Casimir bounds for a Heisenberg magnet on a graph of eight sites and 14 bonds

Site i has spin sᵢ and spin vector Sᵢ (ħ = 1). Enclose the lowest eigenvalue E₀ of
  (a) H = 3S₁·S₂ + S₁·S₃ + S₁·S₄ + 2S₂·S₄ + S₂·S₅ + S₃·S₄ + 3S₃·S₆ + 2S₄·S₅ + 2S₄·S₆ + 2S₄·S₇ + 3S₅·S₇ + S₅·S₈ + S₆·S₇ + S₇·S₈, with all spins 1/2
  (b) H = S₁·S₂ + 2S₁·S₃ + 2S₁·S₄ + S₂·S₄ + 2S₂·S₅ + S₃·S₄ + S₃·S₆ + 2S₄·S₅ + 2S₄·S₆ + 2S₄·S₇ + 2S₅·S₇ + S₅·S₈ + 2S₆·S₇ + 2S₇·S₈, with spin 1/2 on sites 1, 3, 4 and 8; 1 on sites 2, 5, 6 and 7

Bounds are rounded outwards (lower ones down, upper ones up). Percentages come from the rounded numbers as printed.

(a) Giving each term its own lowest eigenvalue, E₀ ≥ −18. Larger blocks can do better, and the addition of angular momenta solves some of them.

If the spins of two groups of sites add up to p ≥ q, the scalar product of their spin vectors is at least −q(p + 1). Allowing stars (a site with some of its neighbours), write H as the sum of the left sides in
  S₁·S₂ ≥ −(1/2)·(3/2) = −3/4
  S₃·S₆ ≥ −3/4
  (1/2)S₁·(S₂ + S₃ + S₄) ≥ −(1/2)·(1/2)·(5/2) = −5/8
  (3/2)S₂·(S₁ + S₄) ≥ −(3/2)·(1/2)·2 = −3/2
  (1/2)S₃·(S₁ + S₄ + S₆) ≥ −5/8
  (1/2)S₄·(S₁ + S₂ + S₃ + S₅ + S₆ + S₇) ≥ −(1/2)·(1/2)·4 = −1
  (1/2)S₅·(S₄ + S₇) ≥ −(1/2)·(1/2)·2 = −1/2
  S₅·(S₂ + S₄ + S₇ + S₈) ≥ −(1/2)·3 = −3/2
  (3/2)S₆·(S₃ + S₄) ≥ −3/2
  (1/2)S₇·(S₄ + S₅) ≥ −1/2
  S₇·(S₄ + S₅ + S₆ + S₈) ≥ −3/2
The shared terms add up: 1 + 1/2 + 3/2 = 3 for S₁·S₂, S₃·S₆; 1/2 + 1/2 = 1 for S₁·S₃, S₁·S₄, S₃·S₄; 3/2 + 1/2 = 2 for S₂·S₄; 1/2 + 1/2 + 1 = 2 for S₄·S₅, S₄·S₇; 1/2 + 3/2 = 2 for S₄·S₆; 1/2 + 1 + 1/2 + 1 = 3 for S₅·S₇. So E₀ ≥ −43/4 = −10.75.

Over all pairs of a group with total spin S, Σ Sᵢ·Sⱼ = [S(S+1) − Σ sᵢ(sᵢ+1)]/2. Allowing fully connected groups, write H as the sum of the left sides in
  S₃·S₆ ≥ −3/4
  S₁·(S₂ + S₃) ≥ −(1/2)·2 = −1
  S₂·(S₁ + S₄ + S₅) ≥ −(1/2)·(5/2) = −5/4
  S₆·(S₃ + S₄ + S₇) ≥ −5/4
  S₁·S₂ + S₁·S₄ + S₂·S₄ ≥ (3/4 − 3·(3/4))/2 = −3/4
  S₃·S₄ + S₃·S₆ + S₄·S₆ ≥ −3/4
  2[S₄·S₅ + S₄·S₇ + S₅·S₇] ≥ 2(3/4 − 3·(3/4))/2 = −3/2
  S₅·S₇ + S₅·S₈ + S₇·S₈ ≥ −3/4
Here 1 + 1 + 1 = 3 for S₃·S₆, S₁·S₂; 1 + 1 = 2 for S₂·S₄, S₄·S₆; 2 + 1 = 3 for S₅·S₇. So E₀ ≥ −8. Allowing bipartite blocks (two groups with every bond between them) gains nothing.

For an upper bound, take 3a − b, where a = (1,2)(3,6)(4,5)(7,8), b = (1,2)(3,8)(4,6)(5,7) are products of singlets (↑↓ − ↓↑)/√2. Between two of them, Sᵢ·Sⱼ is −3/4 or 3/4 times the overlap if their bonds link i to j in an odd or even number of steps, and otherwise 0. So
  ⟨a|H|a⟩ = (3/4)(−3 − 3 − 2 − 1) = −27/4
  ⟨a|b⟩ = −1/4, ⟨a|H|b⟩ = (−3/16)(−3 + 1 − 3 − 2 − 2 + 2 − 3 + 1 − 1 − 1) = 33/16
  ⟨b|H|b⟩ = (3/4)(−3 − 2 − 3) = −6
and ⟨H⟩ = [9·(−27/4) − 6·(33/16) − 6]/[9 − 6·(−1/4) + 1] = −633/92 ≤ −6.8804.

Hence −8 ≤ E₀ ≤ −6.8804, a gap of 16% of the trial energy's depth below the spectrum's mean (at 0). Numerically (uncertified) E₀ ≈ −7.0379, so the lower bound has 86% of the slack.

(b) Term by term, E₀ ≥ −111/4.

Allowing stars, write H as the sum of the left sides in
  S₁·S₃ ≥ −3/4
  S₂·S₅ ≥ −1·2 = −2
  S₇·S₈ ≥ −1
  S₁·(S₂ + S₃ + S₄) ≥ −3/2
  S₄·(S₁ + S₂ + S₃ + S₅ + S₆ + S₇) ≥ −(1/2)·6 = −3
  S₅·(S₂ + S₄ + S₇ + S₈) ≥ −1·4 = −4
  S₆·(S₃ + S₄ + S₇) ≥ −1·3 = −3
  S₇·(S₄ + S₅ + S₆ + S₈) ≥ −4
Here 1 + 1 = 2 for S₁·S₃, S₂·S₅, S₇·S₈, S₁·S₄, S₄·S₅, S₄·S₆, S₄·S₇, S₅·S₇, S₆·S₇. So E₀ ≥ −77/4 = −19.25.

Allowing fully connected groups, write H as the sum of the left sides in
  S₃·S₆ ≥ −1
  S₇·S₈ ≥ −1
  S₁·(S₂ + S₃ + S₄) ≥ −3/2
  S₅·(S₂ + S₄ + S₇) ≥ −1·(7/2) = −7/2
  S₁·S₃ + S₁·S₄ + S₃·S₄ ≥ −3/4
  S₂·S₄ + S₂·S₅ + S₄·S₅ ≥ (3/4 − 2·2 − 3/4)/2 = −2
  2[S₄·S₆ + S₄·S₇ + S₆·S₇] ≥ 2(3/4 − 3/4 − 2·2)/2 = −4
  S₅·S₇ + S₅·S₈ + S₇·S₈ ≥ −2
Here 1 + 1 = 2 for S₇·S₈, S₁·S₃, S₁·S₄, S₂·S₅, S₄·S₅, S₅·S₇. So E₀ ≥ −63/4 = −15.75. Allowing bipartite blocks gains nothing.

For an upper bound, take the state with
  S₅ + S₆ + S₈ (spin 5/2) and S₂ + S₄ + S₇ (spin 5/2) coupled to spin 0, with scalar product −35/4
  the singlet S₁·S₃ = −3/4
In a group of sites at its largest spin p, Sᵢ acts as sᵢ/p times the group's spin, and an inner bond gives sᵢsⱼ. A bond between separate factors of the state gives ⟨Sᵢᶻ⟩⟨Sⱼᶻ⟩. This gives ⟨H⟩ = 2·(−3/4) + 1/2 + 2·(−7/5) + 2·(−7/10) + 2·(−7/10) + 2·(1/2) + 2·(−7/5) + 1/2 + 2·(−7/5) + 2·(−7/10) = −121/10 = −12.1.

Hence −15.75 ≤ E₀ ≤ −12.1, a gap of 30% of the trial energy's depth below the spectrum's mean (at 0). Numerically E₀ ≈ −13.6209, so the lower bound has 58% of the slack.